Building a superpotential for a Coulomb centre inside an attractive shell in four dimensions, one function at a time

In the continuum in four dimensions, H = −½∇² + V(r) in atomic units, with V(r) = −1/r − 0.3e^(−(r − 3)²). Bound the lowest level E with ℓ = 0 and with ℓ = 2 by factorizing H. Errors are relative to the binding energy.

Bounds are rounded outwards (lower ones down, upper ones up). Errors come from the printed numbers, unless stated otherwise.

For ℓ = 0 and any φ(r), let A = d/dr − 3/(2r) + φ. On reduced radial functions H = ½A†A + L, where L = V + ½(φ′ + 3φ/r − φ²), so E ≥ inf L (Barta), as A†A ≥ 0. If the solution of Au = 0 has a finite norm and energy, it gives the upper bound ⟨L⟩. Maximizing inf L is a convex problem. Of 27 candidate terms, each step adds the one that does best and can be rounded and proved in interval arithmetic, with near ties going to the shorter formula. A few of the others, picked by rank, are compared with it, using unrounded and uncertified optima. The tables give each step's bounds, L at a few radii, and the time to round and prove the lower bound. Errors are measured from the middle of the node count's interval.

1. Alone, a constant leaves an error of 44%. Using 1/(10 + r) instead would make it about the same, and using e^(−0.1r) instead would make it 1.1 times as large. With φ = 0.7, L = 0.05/r − 0.245 − 0.3e^(−(r − 3)²) ≥ −0.529, tightest at r ≈ 3.0. Here u = r^(3/2) exp(−0.7r).
2. Adding r e^(−0.25r²) removes 38% of the error. That gain would be 90% as large with r e^(−0.5r), 21% with r/√(0.25 + r²) and 16% with 1/(0.5 + r). With φ = 0.8 − 0.35r e^(−0.25r²), L = 0.2/r − 0.32 − 0.7e^(−0.25r²) + 0.28r e^(−0.25r²) + 0.0875r²e^(−0.25r²) − 0.3e^(−(r − 3)²) − 0.06125r²e^(−0.5r²) ≥ −0.468, tightest at r ≈ 0.67 and 3.1. Here u = r^(3/2) exp(−0.8r − 0.7e^(−0.25r²)).
3. Adding r e^(−2r) removes 16% of the error. That gain would be 64% as large with r/√(4 + r²), 50% with e^(−0.5r) and 20% with 1/r. With φ = 0.8 − 0.5r e^(−0.25r²) + 3r e^(−2r), L = 0.2/r − 0.32 − e^(−0.25r²) + 0.4r e^(−0.25r²) + 0.125r²e^(−0.25r²) + 6e^(−2r) − 5.4r e^(−2r) − 0.3e^(−(r − 3)²) − 0.125r²e^(−0.5r²) + 1.5r²e^(−r(2 + 0.25r)) − 4.5r²e^(−4r) ≥ −0.452, tightest at r ≈ 1.2 and 3.1.

A validated node count gives −0.36682 < E < −0.36681.
step | lower | error | upper | error | L(0.6) | L(1.7) | L(2.7) | L(3.9) | L(7) | time
1 | −0.529 | 44% | −0.351 | 4.3% | −0.163 | −0.271 | −0.501 | −0.366 | −0.238 | 9 ms
2 | −0.468 | 28% | −0.3635 | 0.90% | −0.463 | −0.285 | −0.420 | −0.364 | −0.291 | 20 ms
3 | −0.452 | 23% | −0.3592 | 2.1% | 0.154 | −0.373 | −0.415 | −0.354 | −0.291 | 40 ms

Refitting without one term multiplies the final unrounded error by ∞ (a constant), 1.9 (r e^(−0.25r²)) and 1.2 (r e^(−2r)).

For ℓ = 2, L = V + ½(φ′ + 7φ/r − φ²).

1. Alone, e^(−0.1r) leaves an error of 69%. Using 1/(10 + r) instead would make it 1.1 times as large, and using 1/√r instead would make it 1.8 times as large. With φ = 1.3e^(−0.1r), L = −1/r + 4.55e^(−0.1r)/r − 0.065e^(−0.1r) − 0.845e^(−0.2r) − 0.3e^(−(r − 3)²) ≥ −0.0718, tightest at r ≈ 3.4 and 9.2.
2. Adding r e^(−0.04r²) removes 20% of the error. That gain would be 65% as large with r/(25 + r²). With φ = 0.9e^(−0.1r) + 0.1r e^(−0.04r²), L = −1/r + 3.15e^(−0.1r)/r − 0.045e^(−0.1r) − 0.405e^(−0.2r) + 0.4e^(−0.04r²) − 0.004r²e^(−0.04r²) − 0.09r e^(−0.02r(5 + 2r)) − 0.005r²e^(−0.08r²) − 0.3e^(−(r − 3)²) ≥ −0.0659, tightest at r ≈ 3.4 and 8.1.
3. Adding r e^(−0.0025r²) removes 39% of the error. That gain would be 95% as large with r/(400 + r²). With φ = 0.3e^(−0.1r) + 0.184r e^(−0.04r²) + 0.037r e^(−0.0025r²), φ′ = −0.03e^(−0.1r) + 0.00736(25 − 2r²)e^(−0.04r²) + 0.000185(200 − r²)e^(−0.0025r²) and L ≥ −0.0567, tightest at r ≈ 3.3, 8.0 and 17.

A validated node count gives −0.04259 < E < −0.04258.
step | lower | error | upper | error | L(3) | L(7.7) | L(12) | L(18) | L(30) | time
1 | −0.0718 | 69% | u ∉ L² | – | −0.0217 | −0.0675 | −0.0654 | −0.0476 | −0.0311 | 20 ms
2 | −0.0659 | 55% | u ∉ L² | – | −0.0186 | −0.0654 | −0.0562 | −0.0451 | −0.0314 | 30 ms
3 | −0.0567 | 33% | u ∉ L² | – | −0.0302 | −0.0564 | −0.0514 | −0.0557 | −0.0342 | 60 ms